Exactly solvable pieces for the spin-5/2 Heisenberg model on the maple-leaf lattice, J = (1, 1, 1)

Spins 5/2 sit on the infinite maple-leaf lattice (3⁴.6). Its 2D cell has six sites (A1 to A6), and A4(0,−1) is A4 shifted by (0,−1) cells. Each cell's 15 bonds form three symmetry classes:
class 1, J₁ = 1: A1–A2, A1–A5, A2–A5, A3–A4, A3–A6, A4–A6 (making triangles)
class 2, J₂ = 1: A1–A4(0,−1), A2–A6, A3–A5(−1,0) (making dimers)
class 3, J₃ = 1: A1–A3(1,0), A1–A6(0,−1), A2–A3, A2–A4(0,−1), A4–A5(−1,0), A5–A6 (making hexagons)
H = Σ J Sᵢ·Sⱼ counts each bond once, with ħ = 1. Bound the ground-state energy per site, e.

Decimal bounds are rounded outwards (lower ones down, upper ones up). Gaps and percentages come from the printed numbers.

Let cₖ be the mean of ⟨S·S⟩ over class k. The classes have 1, 1/2 and 1 bonds per site, so e = c₁ + (1/2)c₂ + c₃. An operator inequality on a small piece, averaged over its symmetry copies, constrains c₁, c₂ and c₃ in any state. Minimizing e under such constraints gives a lower bound. A piece's sites are numbered as listed, and a sum of spins shares its letter with its quantum number.

Single bonds allow −35/4 ≤ c₁, c₂, c₃ ≤ 25/4, so e ≥ −175/8, with the optimum c = (−35/4, −35/4, −35/4).

Stars.
(a) On the five-arm star {A1, A2, A5, A3(1,0), A4(0,−1), A6(0,−1)}, K = S₂+…+S₆ and T = S₁+K give S₁·K = (1/2)T(T+1) − (1/2)K(K+1) − 35/8, with minimum −135/4 at (K, T) = (25/2, 10) (next −125/4 at (23/2, 9), then −115/4 at (21/2, 8)). Its bonds 1–2, 1–3 (class 1), 1–5 (class 2) and 1–4, 1–6 (class 3) give 2c₁ + c₂ + 2c₃ ≥ −135/4, which the last optimum's −175/4 violates.
By (a), e = (1/2)(2c₁ + c₂ + 2c₃) ≥ −135/8, now at c = (−25/4, −35/4, −25/4).

Simplices.
(b) On the triangle {A1, A5, A3(1,0)}, T = S₁+S₂+S₃ gives S₁·S₂ + S₁·S₃ + S₂·S₃ = (1/2)T(T+1) − 105/8, with minimum −51/4 at T = 1/2 (next −45/4 at 3/2, then −35/4 at 5/2). Its bonds 1–2 (class 1), 2–3 (class 2) and 1–3 (class 3) give c₁ + c₂ + c₃ ≥ −51/4, which the last optimum's −85/4 violates.
(c) The triangle {A1, A2, A5} has the levels of (b). Its three bonds of class 1 give 3c₁ ≥ −51/4, which the last optimum's −75/4 violates.
The new optimum also rests on a piece of an earlier kind.
(d) On the two-arm star {A1, A3(1,0), A6(0,−1)}, K = S₂+S₃ and T = S₁+K give S₁·K = (1/2)T(T+1) − (1/2)K(K+1) − 35/8, with minimum −15 at (K, T) = (5, 5/2) (next −25/2 at (4, 3/2), then −23/2 at (5, 7/2)). Its two bonds of class 3 give 2c₃ ≥ −15, which the last optimum's −25/2 satisfies.
By (d), (b) and (c), e = (1/4)(2c₃) + (1/2)(c₁ + c₂ + c₃) + (1/6)(3c₁) ≥ −15/4 − 51/8 − 17/8 = −49/4, now at c = (−17/4, −1, −15/2).

Complete multipartite pieces gain nothing, as c = (−17/4, −1, −15/2) still satisfies both inequalities kept for these pieces: 2c₁ + c₂ + c₃ ≥ −30, from equal weights on the square {A1, A2, A5, A4(0,−1)} (opposite corners first); and 2c₁ + 2c₃ ≥ −30, from equal weights on the square {A1, A4(1,0), A5, A3(1,0)} (opposite corners first).

Pieces with weighted inner bonds.
(e) On the braced square {A1, A4(1,0), A5, A3(1,0)}, K = S₁+S₂, L = S₃+S₄ and T = K+L give 2K·L + 3S₃·S₄ = T(T+1) + (1/2)L(L+1) − K(K+1) − 105/4, with minimum −177/4 at (K, L, T) = (5, 3, 2) and (5, 4, 1) (next −165/4 at (5, 2, 3) and (5, 5, 0)). Its bonds 1–3, 2–4 (class 1), 3–4 (class 2) and 1–4, 2–3 (class 3), counted with their weights, give 4c₁ + 3c₂ + 4c₃ ≥ −177/4, which the last optimum's −50 violates.
(f) On the 5-site piece {A1, A3(1,0), A4(0,−1), A2, A6(0,−1)}, K = S₄+S₅, L = S₃+K, M = S₂+L and T = S₁+M give 9S₁·M + 5S₃·K = (9/2)T(T+1) − (9/2)M(M+1) + (5/2)L(L+1) − (5/2)K(K+1) − 245/4, with minimum −215 at (K, L, M, T) = (5, 7/2, 6, 7/2) and (5, 9/2, 7, 9/2) (next −210 at (5, 5/2, 5, 5/2) and (5, 11/2, 8, 11/2)). Its bonds 1–4, 3–5 (class 1), 1–3 (class 2) and 1–2, 1–5, 3–4 (class 3), counted with their weights, give 14c₁ + 9c₂ + 23c₃ ≥ −215, which the last optimum's −241 violates.
(g) On the 5-site piece {A1, A6(0,−1), A5, A2, A3(1,0)}, K = S₄+S₅, L = S₃+K, M = S₂+L and T = S₁+M give 11S₁·M + 5S₃·K = (11/2)T(T+1) − (11/2)M(M+1) + (5/2)L(L+1) − (5/2)K(K+1) − 70, with minimum −255 at (K, L, M, T) = (5, 9/2, 7, 9/2) and (5, 11/2, 8, 11/2) (next −250 at (5, 7/2, 6, 7/2) and (5, 13/2, 9, 13/2)). Its bonds 1–3, 1–4, 3–4 (class 1), 3–5 (class 2) and 1–2, 1–5 (class 3), counted with their weights, give 27c₁ + 5c₂ + 22c₃ ≥ −255, which the last optimum's −1139/4 violates.
By (e), (f) and (g), e = (133/1158)(4c₁ + 3c₂ + 4c₃) + (5/579)(14c₁ + 9c₂ + 23c₃) + (3/193)(27c₁ + 5c₂ + 22c₃) ≥ −7847/1544 − 1075/579 − 765/193 = −50501/4632, now at c = (−8791/2316, −1481/2316, −15719/2316).

Trial states give upper bounds.
Point the spins in a plane, with A1 at 0°, A2 at 120°, A3 at 270°, A4 at 150°, A5 at 240°, A6 at 30°, and turn them by 240° and 240° per cell along the two axes. Then c₁ = (25/4)cos 120°, c₂ = (25/4)cos 90° and c₃ = (25/4)cos 150°, so e ≤ −8.5376.
Put A3 and A5 down and A1, A2, A4 and A6 up, reversing with each step along the second axis. Then 4 of 6, 1 of 3 and 6 of 6 bonds are antiparallel, so c = (−25/12, 25/12, −25/4) and e ≤ −175/24 < −7.2916.
On each antiparallel bond, with i up and j down, now apply exp(−2iθ SˣᵢSʸⱼ), and write s = sin θ, u = cos θ. These gates commute, and a partner of spin S shortens a site's mean spin by u^(2S). Summing 2S over a site's partners gives m = 20 (A1, A3, A4, A5) and 15 (A2, A6). With g = uᵐ⁻¹, a gated bond's ⟨S·S⟩ is multiplied by gᵢgⱼ + s(gᵢ + gⱼ), and any other's by u^(2S) for each partner that its ends don't share:
  c₁ = (25/12)u¹⁵ − (25/12)u³³ − (25/12)u³⁸ − (25/12)su¹⁴ − (25/4)su¹⁹
  c₂ = (25/12)u¹⁰ + (25/12)u²⁰ − (25/12)u³⁸ − (25/6)su¹⁹
  c₃ = −(25/6)u³³ − (25/12)u³⁸ − (25/6)su¹⁴ − (25/3)su¹⁹
At s = 0.06, c ≈ (−2.3649, 1.8687, −6.5982) and e ≤ −8.0287.

Each row keeps the pieces above it, except in the last column. Gaps run from the exact fractions above to the −8.5376 of the coplanar state, relative to its magnitude.
pieces added | inequalities kept for these pieces (the strongest for each left side) | e ≥ | gap | e ≥ from these and single bonds
single bonds | 6 | −21.8750 | 156% | −21.8750
stars | 13 | −16.8750 | 98% | −16.8750
simplices | 2 | −12.2500 | 43% | −12.8750
complete multipartite pieces | 2 | −12.2500 | 43% | −19.3750
pieces with weighted inner bonds | 409 | −10.9027 | 28% | −10.9027
The last column also rests on:
  for simplices, e = (1/2)c₃ + (1/2)(c₁ + c₂ + c₃) + (1/6)(3c₁) ≥ −35/8 − 51/8 − 17/8 = −103/8
  for complete multipartite pieces, e = (1/2)c₃ + (1/2)(2c₁ + c₂ + c₃) ≥ −35/8 − 15 = −155/8
Of the inequalities kept in all rows together, 417 aren't printed above, as no bound in the table needs them.

So −10.9027 ≤ e ≤ −8.5376. The coplanar state, with c ≈ (−3.125, 0, −5.41266), leaves slack 10.0994 in (e), 46.7588 in (f) and 51.5465 in (g). Multiplied by 133/1158, 5/579 and 3/193, that is 49%, 17% and 34% of the gap of 2.3651. With e ≤ −8.5376, single bonds and the lettered inequalities force −4.250 ≤ c₁ ≤ 3.175; c₂ ≥ −8.425; −7.500 ≤ c₃ ≤ −0.075.